Ranking 4 shapes of H₆⁵⁺

Shape I: Sites 1–6 are fixed at (0,0,1), (0,1,1), (1,1,0), (1,1,1), (2,1,1) and (2,2,1), in units of 1.8.
Shape II: Sites 1–6 are fixed at (0,0,0), (0,0,1), (0,1,1), (1,0,1), (1,1,1) and (2,1,1), in units of 1.8.
Shape III: Sites 1–6 are fixed at (0,0,0), (0,1,0), (1,0,0), (1,1,0), (1,1,1) and (1,1,2), in units of 1.8.
Shape IV: Sites 1–6 are fixed at (0,0,1), (0,1,1), (1,0,0), (1,1,0), (1,1,1) and (2,1,1), in units of 1.8.
Each site holds a proton. An electron in ℝ³ has H = −½Δ − Σ Zᵢ/rᵢ in atomic units, Zᵢ being the 6 charges and rᵢ its distances to them. How do I, II, III and IV rank by the ground energy E, and by E + U with the nuclear repulsion U?

Bounds are rounded outwards (lower ones down, upper ones up). Differences and the percentage come from the printed bounds.

First, each one's point group, its repulsion, and the upper bound from an atomic orbital exp(−Zᵢrᵢ) on the best site:
I (C₂): U = 5/1.8 + 4/√6.48 + 2/√9.72 + 1/3.6 + 2/√16.2 + 1/√25.92 is in [5.961726, 5.961727]. Site 4 feels the potential 3/1.8 + 2/2.55 ≈ 2.45, and gives E ≤ −2.80.
II (C₁): U = 6/1.8 + 5/√6.48 + 1/√9.72 + 1/3.6 + 1/√16.2 + 1/√19.44 is in [6.371303, 6.371304]. Site 5 feels the potential 3/1.8 + 1/2.55 + 1/3.12 ≈ 2.38, and gives E ≤ −2.74.
III (Cs): U = 6/1.8 + 4/√6.48 + 1/√9.72 + 1/3.6 + 2/√16.2 + 1/√19.44 is in [6.226918, 6.226919]. Site 4 feels the potential 3/1.8 + 1/2.55 + 1/3.6 ≈ 2.34, and gives E ≤ −2.70.
IV (C₁): U = 5/1.8 + 5/√6.48 + 3/√9.72 + 1/3.6 + 1/√16.2 is in [6.230443, 6.230444]. Site 5 feels the potential 3/1.8 + 2/2.55 ≈ 2.45, and gives E ≤ −2.80.

By Lieb's monotonicity theorem, E can't fall if none of the 15 distances shrinks. No matching of equal nuclei does that for any two of I, II, III and IV.

Write E = −k²/2. Relative to −½Δ + k²/2, each k/rᵢ has the eigenvalue 1/n on the nth shell of Sturmians (hydrogen orbitals with exponent k) about its site. Raising these to 1/(N+1) past shell N can only strengthen the attraction, and dropping them only weaken it, so finite matrices enclose E (Birman–Schwinger). The table has these enclosures, and how many of the 6 pairs they order.
N | I | II | III | IV | by E | by E+U | time
2 | [−3.80, −1.85] | [−3.85, −2.02] | [−3.84, −1.99] | [−3.81, −1.94] | 0 | 0 | 0.2 s
4 | [−3.05, −2.73] | [−3.19, −2.92] | [−3.16, −2.84] | [−3.13, −2.90] | 0 | 0 | 0.2 s
6 | [−2.999, −2.953] | [−3.147, −3.102] | [−3.094, −3.032] | [−3.092, −3.057] | 5 | 5 | 0.6 s
8 | [−2.990, −2.972] | [−3.139, −3.121] | [−3.085, −3.066] | [−3.085, −3.069] | 5 | 5 | 3.0 s

N = 8 leaves open III/IV in E, and III/IV in E + U. The ground state is invariant under its point group, and the same shells give a floor ρ under the second invariant level. So an invariant Gaussian trial function with variance σ² has Temple's E ≥ ⟨H⟩ − σ²/(ρ − ⟨H⟩).
III: 441 functions (33 s) give E ≤ ⟨H⟩ ≤ −3.0786262 and σ² ≤ 4.33×10⁻⁵; with ρ = −2.55, E(III) ≥ −3.0786262 − 4.33×10⁻⁵/0.5286262 ≥ −3.078709.
IV: 678 functions (41 s) give E ≤ ⟨H⟩ ≤ −3.0787483 and σ² ≤ 4.39×10⁻⁵; with ρ = −2.53, E(IV) ≥ −3.0787483 − 4.39×10⁻⁵/0.5487483 ≥ −3.078829.

With the best bounds above, the differences in E are IV − II in [0.042, 0.061], III − IV in [0.00003, 0.00021] and I − III in [0.088, 0.107]. So II < IV < III < I. The widest enclosure is 14% of the least difference between II and I, 0.131. The single orbitals wrongly put I below II, IV below II and I below III. The differences in E + U are III − I in [0.158, 0.177], IV − III in [0.00332, 0.00349] and II − IV in [0.080, 0.099]. So I < III < IV < II.